Band bottom of a hexagonal array of quantum dots with plane group p6

A particle in the infinite continuum has H = −∇²/(4π²) + V. The cell is spanned by two unit vectors 120° apart. With centres in fractional coordinates, V = −3 in discs of radius 0.1 centred at (0.1, 0.35), (1/4, 0.9), (0.35, 1/4), (0.65, 3/4), (3/4, 0.1) and (0.9, 0.65); and V = 0 elsewhere. Bound its least energy E₀.

Bounds are rounded outwards (lower ones down, upper ones up), and each term in a sum's upper bound is rounded up. Percentage widths come from the printed numbers.

The discs fill f = 6×π×0.1²/(√3/2) ≈ 0.217656 of the cell. So ⟨V⟩ ≈ −0.65297, its variance is σ² ≈ 1.533, and −3 ≤ E₀ ≤ −0.652. Wave vectors are listed in the reciprocal basis, so exp(2πi G·r) is periodic for integers G = (h, j), and |G|² = (4/3)[h² + hj + j²]. The ground state is periodic, and every wave but the constant has kinetic energy t = |G|² ≥ 4/3. Temple's bound fails, since 4/3 − 3 doesn't exceed ⟨V⟩. Capping all those t at 4/3 lowers H to 4/3 + V minus 4/3 times the projector on the constant. So E is a lower bound if 4/3 + V − E is positive, with harmonic mean at least 4/3. At E = −2.085 that mean is 1/(0.217656/(4/3 − 0.915) + 0.782344/(4/3 + 2.085)) ≈ 1.3348.

The Fourier coefficients are V(G) = V f F S, where F = 2J₁(x)/x at x = 2π|G| × radius, and S is the mean of exp(−2πi G·r) over the centres. Let w sum |V(G)|² over a set of equivalent G, so that by Parseval the w total σ². Off the constant, H ≥ t − 3, so by the Schur complement any E below −5/3 with Σ w/(t − 3 − E) ≤ ⟨V⟩ − E is a lower bound. Try E = −1.682, with F and w calculated from unrounded values:

G | count | t | x | F | S | w | w/(t − 1.318) ≤
(1, 0) | 6 | 4/3 | 0.73 | 0.936 | 0.074 | 0.012179 | 0.7943
(1, 1) | 6 | 4 | 1.26 | 0.815 | −0.391 | 0.2596 | 0.0968
(2, 0) | 6 | 16/3 | 1.45 | 0.759 | −0.333 | 0.1637 | 0.0408
(1, 2) | 6 | 28/3 | 1.92 | 0.605 | 0.616 | 0.3552 | 0.0444
(2, 1) | 6 | 28/3 | 1.92 | 0.605 | −0.270 | 0.0681 | 0.0085
(3, 0) | 6 | 12 | 2.18 | 0.514 | 0.214 | 0.0309 | 0.0029
(2, 2) | 6 | 16 | 2.51 | 0.393 | 0.270 | 0.0287 | 0.0020
(1, 3) | 6 | 52/3 | 2.62 | 0.357 | 0.783 | 0.1992 | 0.0125
(3, 1) | 6 | 52/3 | 2.62 | 0.357 | −0.495 | 0.07965 | 0.0050

The remaining 0.336, or 22% of σ², has t ≥ 64/3 and adds at most 0.0168. The total, 1.0240, is under ⟨V⟩ − E ≥ 1.0290, so E₀ ≥ −1.682, which beats −2.085.

In real space, cut out a disc of radius 0.156 around each dot, with a free (Neumann) wall, which can only lower the energy. These don't overlap, and H ≥ 0 between them. At E = −1.347 the radial solution J₀(qr) has q ≈ 8.078, no node, and u′/u ≈ −3.56 at r = 0.1. The outer solution, with decay rate 7.292 and no slope at the wall, has the lower value −3.57 there. Joined, they make a positive u with Hu ≥ Eu, so E₀ ≥ −1.347, which is better than −1.682.

Now keep all waves below t = Λ, and write [g] for a function's matrix in them. Schur's bound subtracts ([V²] − [V]²)/(Λ − 3 − E) from [V]. Capping the kinetic energy at Λ replaces [V] by [1/(Λ + V − E)]⁻¹ − Λ + E, since a positive g is at least [1/g]⁻¹. Either way, E is a lower bound if t plus that matrix has no eigenvalue below E.

waves | Λ | Ritz (upper) | Schur | capped | width/(⟨V⟩ − E₀) | time
1 | 4/3 | −0.65 | −2.50 | −2.09 | 723% | 4 ms
7 | 4 | −0.65 | −1.33 | −1.20 | 276% | 4 ms
19 | 28/3 | −0.75 | −0.96 | −0.93 | 90% | 4 ms
73 | 28 | −0.848 | −0.865 | −0.864 | 8.0% | 11 ms
199 | 76 | −0.8508 | −0.8552 | −0.8551 | 2.2% | 57 ms
595 | 676/3 | −0.85217 | −0.85291 | −0.85291 | 0.37% | 0.6 s

So −0.85291 ≤ E₀ ≤ −0.85217. The table's percentages take ⟨V⟩ − E₀ as 0.1992. From 73 waves on, the width falls about as Λ^−1.5. The Ritz state has kinetic energy 0.22, and 36% of its weight in the discs, which fill 22%.

Second-order perturbation theory has Σw/t ≈ 0.0091 + 0.0649 + 0.0307 + 0.0381 + 0.0073 + 0.0026 + 0.0018 + 0.0115 + 0.0046, plus at most 0.0158. Its energy, in [−0.840, −0.823], is provably too high.

At other strengths:

V scaled by | ⟨V⟩ | capped, one wave | E₀ from 199 waves
−1 | 0.653 | 0.211 | [0.5042, 0.5065]
0.25 | −0.163 | −0.259 | [−0.1747, −0.1744]
1 | −0.653 | −2.085 | [−0.8551, −0.8508]
4 | −2.612 | −10.984 | [−6.076, −5.996]